3-state Potts model on the two-layer bcc(110) film, with J₁, J₁′, J₂, J₂′ and J₃

The infinite two-layer bcc(110) film consists of the integer points (x, y, z) with z = 0 or 1 and x + y + z even, with metric R² = x² + 2y² + 2z². Each site has one of 3 colours s, and H = Σ J δ(sᵢ, sⱼ), counting each pair once, with couplings labelled by symmetry class.

class | R² | example | pairs per site
1 | 3 | (0,0,0) to (1,1,0), Δz = 0 | 2
1′ | 3 | (0,0,0) to (1,0,1), Δz = ±1 | 1
2 | 4 | (0,0,0) to (0,1,1), Δz = ±1 | 1
2′ | 4 | (0,0,0) to (2,0,0), Δz = 0 | 1
3 | 8 | (0,0,0) to (2,1,1), Δz = ±1 | 2

Bound the ground-state energy per site, E₀, for (J₁, J₁′, J₂, J₂′, J₃) = (−12, −2, −10, 7, 4), (−3, 1, 3, 1, −2) and (3, 2, 2, 1, 2).

With spatial averages P = ⟨δ(sᵢ, sⱼ)⟩, the energy per site is E = 2J₁P₁ + J₁′P₁′ + J₂P₂ + J₂′P₂′ + 2J₃P₃. An inequality that holds in every state of a small cluster can be averaged over all the cluster's symmetry images. That makes it a linear constraint on these moments in any configuration, periodic or not. Below, a, b, c, … are the values on a cluster's sites, in order, and brackets give the classes of their pairs. Each step adds a constraint that the last optimum violates, and minimizes E again. The steps were picked from a wider search, with the final certificate known.

For (−12, −2, −10, 7, 4), E = −24P₁ − 2P₁′ − 10P₂ + 7P₂′ + 8P₃. Term by term, E ≥ −36 at the moments (P₁, P₁′, P₂, P₂′, P₃) = (1, 1, 1, 0, 0).
On the triangle a (0,0,0), b (2,0,0), c (1,1,0) [ac, bc in class 1; ab in 2′], weights 1, 1, −1 give ⟨Σ N²⟩ = 3 − 4P₁ + 2P₂′ ≥ 1, or L₁ = 1 − 2P₁ + P₂′ ≥ 0. Here N is the total weight of the sites of one colour, and 3 integers with a given sum have the least Σ N² when as equal as possible. It was −1 at the last optimum; now linear programming gives E ≥ −29 at (1, 1, 1, 1, 0).
On the right triangle a (0,0,0), b (2,0,0), c (0,1,1) [ac in 2; ab in 2′; bc in 3], weights −1, 1, 1 give ⟨Σ N²⟩ = 3 − 2P₂ − 2P₂′ + 2P₃ ≥ 1, or L₂ = 1 − P₂ − P₂′ + P₃ ≥ 0. It was −1; now E ≥ −24 at (1/2, 1, 1, 0, 0).
On (0,0,0), (1,1,0), (1,0,1) [ab in 1; ac in 1′; bc in 2], weights 1, 1, −1 give ⟨Σ N²⟩ = 3 + 2P₁ − 2P₁′ − 2P₂ ≥ 1, or L₃ = 1 + P₁ − P₁′ − P₂ ≥ 0. It was −1/2; now E ≥ −23 at (1/2, 1/2, 1, 0, 0).
The certificate is E + 23 = 13L₁ + 6L₂ + 2L₃ + 2(1 − P₂) + 2P₃, in which no term is negative. From above, a search of periodic cells suggests colour 1 where x ≡ 0, 1 mod 4; otherwise colour 2 (8-site cell). Per cell 8 of 16, 4 of 8, 8 of 8, 0 of 8 and 0 of 16 pairs are alike, which matches the optimum, so E₀ = −23.
Relative to the ordering energy (a uniformly random configuration’s energy minus this one’s), −7 + 23 = 16, the gap went 81%, 38%, 6.3%, 0, and dropping one constraint reopens it to 81% (L₁), 38% (L₂) or 6.3% (L₃). For general couplings the multipliers are (−2J₁ − J₁′)/2 on L₁, (−2J₁ − J₁′ − 2J₂′)/2 on L₂, −J₁′ on L₃, (2J₁ + 3J₁′ − 2J₂ + 2J₂′)/2 on (1 − P₂) and (2J₁ + J₁′ + 2J₂′ + 4J₃)/2 on P₃. Varying J₂′ alone, the proof holds for 5 ≤ J₂′ ≤ 13. Below 5 the structure is beaten by colour 1 everywhere, with moments (1, 1, 1, 1, 1).

For (−3, 1, 3, 1, −2), E = −6P₁ + P₁′ + 3P₂ + P₂′ − 4P₃. With L₁ to L₃, E ≥ −9 at (1, 0, 0, 1, 1).
On (0,0,0), (1,1,0), (−1,0,1) [ab in 1; ac in 1′; bc in 3], weights 1, −1, 1 give ⟨Σ N²⟩ = 3 − 2P₁ + 2P₁′ − 2P₃ ≥ 1, or L₄ = 1 − P₁ + P₁′ − P₃ ≥ 0. It was −1; now E ≥ −8 at (1, 1, 0, 1, 1).
On the sites of L₃, weights −1, 1, 1 give ⟨Σ N²⟩ = 3 − 2P₁ − 2P₁′ + 2P₂ ≥ 1, or L₅ = 1 − P₁ − P₁′ + P₂ ≥ 0. It was −1; now E ≥ −13/2 at (1/2, 1/2, 0, 0, 1).
The certificate is E + 13/2 = L₁ + (5/2)L₄ + (3/2)L₅ + (3/2)P₂ + (3/2)(1 − P₃). Take colour 1 where x + 2y ≡ 0, 1 mod 4; otherwise colour 2 (8-site cell). Per cell 8 of 16, 4 of 8, 0 of 8, 0 of 8 and 16 of 16 pairs are alike, which matches the optimum, so E₀ = −13/2.
Relative to the ordering energy, −5/3 + 13/2 = 29/6, the gap went 52%, 31%, 0, and dropping one constraint reopens it to 52% (L₄) or 31% (L₅). Dropping just L₁ costs nothing. As P₁ = 1/2 − (1/2)L₄ − (1/2)L₅ + (1/2)P₂ + (1/2)(1 − P₃), any configuration within ε of E₀ has 1/2 − (1/3)ε ≤ P₁ ≤ 1/2 + (1/3)ε.

For (3, 2, 2, 1, 2), E = 6P₁ + 2P₁′ + 2P₂ + P₂′ + 4P₃. With L₁ to L₅, E ≥ 0 at (0, 0, 0, 0, 0).
On the tetrahedron a (0,0,0), b (2,0,0), c (1,1,0), d (0,1,1) [ac, bc in 1; cd in 1′; ad in 2; ab in 2′; bd in 3], unit weights give ⟨Σ N²⟩ = 4 + 4P₁ + 2P₁′ + 2P₂ + 2P₂′ + 2P₃ ≥ 4+1+1, or L₆ = −1 + 2P₁ + P₁′ + P₂ + P₂′ + P₃ ≥ 0. It was −1; now E ≥ 1 at (0, 0, 0, 1, 0).
On the rhombus a (0,0,0), b (1,1,0), c (−1,0,1), d (0,1,1) [ab, cd in 1; ac, bd in 1′; ad in 2; bc in 3], unit weights give ⟨Σ N²⟩ = 4 + 4P₁ + 4P₁′ + 2P₂ + 2P₃ ≥ 4+1+1, or L₇ = −1 + 2P₁ + 2P₁′ + P₂ + P₃ ≥ 0. It was −1; now E ≥ 3/2 at (0, 1/2, 0, 1/2, 0).
On a (0,0,0), b (2,0,0), c (1,1,0), d (1,0,1), e (0,1,1), with [ab] for δ(a, b), add these lines, whose means follow the arrows:
  2([ac] + [bc] + [de]) → 6P₁
  2[ce] + [ad] + [bd] → 4P₁′
  2([ae] + [cd]) → 4P₂
  [ab] → P₂′
  2[be] → 2P₃
Over 3⁵ states the least sum is 3, so L₈ = −3 + 6P₁ + 4P₁′ + 4P₂ + P₂′ + 2P₃ ≥ 0. It was −1/2; now E ≥ 5/3 at (0, 1/3, 1/3, 1/3, 0).
The certificate is E − 5/3 = (2/3)L₆ + (1/3)L₈ + (8/3)P₁ + (8/3)P₃. Take colour 1 where x + 3z ≡ 0, 3 mod 6; colour 2 for 1, 5; otherwise colour 3 (12-site cell). Per cell 0 of 24, 4 of 12, 4 of 12, 4 of 12 and 0 of 24 pairs are alike, which matches the optimum, so E₀ = 5/3.
Relative to the ordering energy, 5 − 5/3 = 10/3, the gap went 50%, 20%, 5.0%, 0, and dropping one constraint reopens it to 5.0% (L₆) or 5.0% (L₈). The simpler choice of colour 1 where x ≡ 0 mod 3; colour 2 for 2; otherwise colour 3 (6-site cell) has moments (0, 0, 1, 0, 0), so the certificate's nonzero term is L₈ = 1, and it lies (1/3)·1 = 1/3 above the lower bound.

The searches whose results were kept took 0.06 s, with candidate clusters and inequalities already listed.